Hydrogen in a hard sphere with a cubic field

In atomic units and without spin, H = ½p² − 1/r − 0.0003(x⁴ + y⁴ + z⁴ − 3x²y² − 3y²z² − 3z²x²) in the continuum ball r < 6, with ψ = 0 at its wall. Enclose E, the lowest level with L_z ≡ 2 mod 4, even parity in y and odd parity in z. Levels are counted within that sector.

Bounds are rounded outwards (lower ones and floors down, upper ones up). Gaps come from the printed numbers.

Split off U = −0.0003(x⁴ + y⁴ + z⁴ − 3x²y² − 3y²z² − 3z²x²), which is at least −0.3888 in the ball. The rest separates, and local energies bound its first levels:
level | orbital (m) | at least | with U = −0.3888
1 | 4f (2) | 0.4215 | 0.0327
2 | 6h (2) | 0.9829 | 0.5941
3 | 5f (2) | 1.1933 | 0.8045
4 | 8k (2) | 1.6669 | 1.2781

Try f = r³(6 − r)Y(3, 2), where Y(ℓ, m) are normalized spherical harmonics with Condon–Shortley signs, taken real and going as cos mφ.
  (x⁴ + y⁴ + z⁴ − 3x²y² − 3y²z² − 3z²x²)Y(3, 2) = r⁴[−(2/33)Y(3, 2) − (20√11/429)Y(5, 2) + (5√858/858)Y(7, 6) + (0.21412)Y(7, 2)], and ⟨r⁴⟩ = 42768/91.
With ⟨½p²⟩ = 55/72 and ⟨1/r⟩ = 11/48, E ≤ 55/72 − 11/48 + 0.0085451 ≤ 0.5433, and the variance is 0.3207. Temple's bound E ≥ ⟨H⟩ − variance/(ρ − ⟨H⟩) needs a floor ρ under level 2 but above ⟨H⟩, and 0.5941 is one.

To raise it, replace U by sU − 0.3888(1 − s), so that every level rises with s. A floor ρ for one level then stays valid at larger s. There, each negative root of (H − ρ)v = μ(H − ρ)²v in a basis gives a floor ρ + 1/μ for one of the levels below (Lehmann). With 100 polynomials, and each s chosen beforehand from their Ritz values:
s | floor used | new floors, from level 1 | seconds, given the matrices
1 | 1.2781 for level 4 | 0.4259, 0.9682, 1.1972 | 0.005
With ρ = 0.9682 as the floor for level 2, the single function f gives about 0.54327 − 0.3207/0.4249, so E ≥ −0.22. Two orthogonal functions, each normalized, do better:
function | row of H | row of H² | coefficient
r³(6 − r)Y(3, 2) | 0.5433, 0.3658 | 0.61589, 1.55006 | 15
r³(6 − r)(r − 9/2)Y(3, 2) | 0.3658, 1.6025 | 1.55006, 5.86239 | −4
That mixture has ⟨H⟩ ≈ 103.9865/241 ≈ 0.4315, ⟨H²⟩ ≈ 46.36629/241 ≈ 0.19239 and variance 0.00620, so 0.419 ≤ E ≤ 0.432.

Lehmann's lower bound is Temple's for the best mixture. Here it and Ritz's upper bound use polynomials in r, x, y and z that vanish at the wall, and Δ ≈ 0.542 is the distance to level 2.
degree | functions | Lehmann from 0.5941 | Lehmann from 0.9682 | Ritz | gap/Δ | seconds, given the matrices
4 | 1 | −5.8 | −0.22 | 0.55 | 1.4 | 0.003
5 | 2 | 0.393 | 0.4203 | 0.4292 | 0.016 | 0.003
6 | 4 | 0.4184 | 0.4245 | 0.4270 | 0.0046 | 0.003
7 | 6 | 0.4203 | 0.4247 | 0.4268 | 0.0039 | 0.003
8 | 10 | 0.4219 | 0.42519 | 0.42617 | 0.0018 | 0.003
10 | 20 | 0.425875 | 0.4258980 | 0.4259029 | 9.0e-6 | 0.003
12 | 35 | 0.4258951 | 0.4258999 | 0.4259019 | 3.7e-6 | 0.004
14 | 56 | 0.425901670 | 0.4259016845 | 0.4259016905 | 1.1e-8 | 0.005

The best function has ⟨x⁴ + y⁴ + z⁴ − 3x²y² − 3y²z² − 3z²x²⟩ ≈ −9.88 (f has −28.5), and its largest weights are 0.9983 on Y(3, 2), 9.9e-4 on Y(5, 2), 4.1e-4 on Y(7, 2), 2.6e-4 on Y(7, 6) and 5.4e-7 on Y(9, 6) (uncertified).

Scaling the applied field:
factor | steps in s | level 2's floor before | after | lower | upper
0.1 | 0 | 0.9440 | 0.9440 | 0.422072 | 0.422073
0.3 | 1 | 0.8662 | 0.9789 | 0.423118 | 0.423119
0.7 | 1 | 0.7107 | 0.9730 | 0.424879 | 0.424881
1 | 1 | 0.5941 | 0.9682 | 0.425901 | 0.425902
1.3 | 2 | 0.4774 | 0.9631 | 0.426655 | 0.426656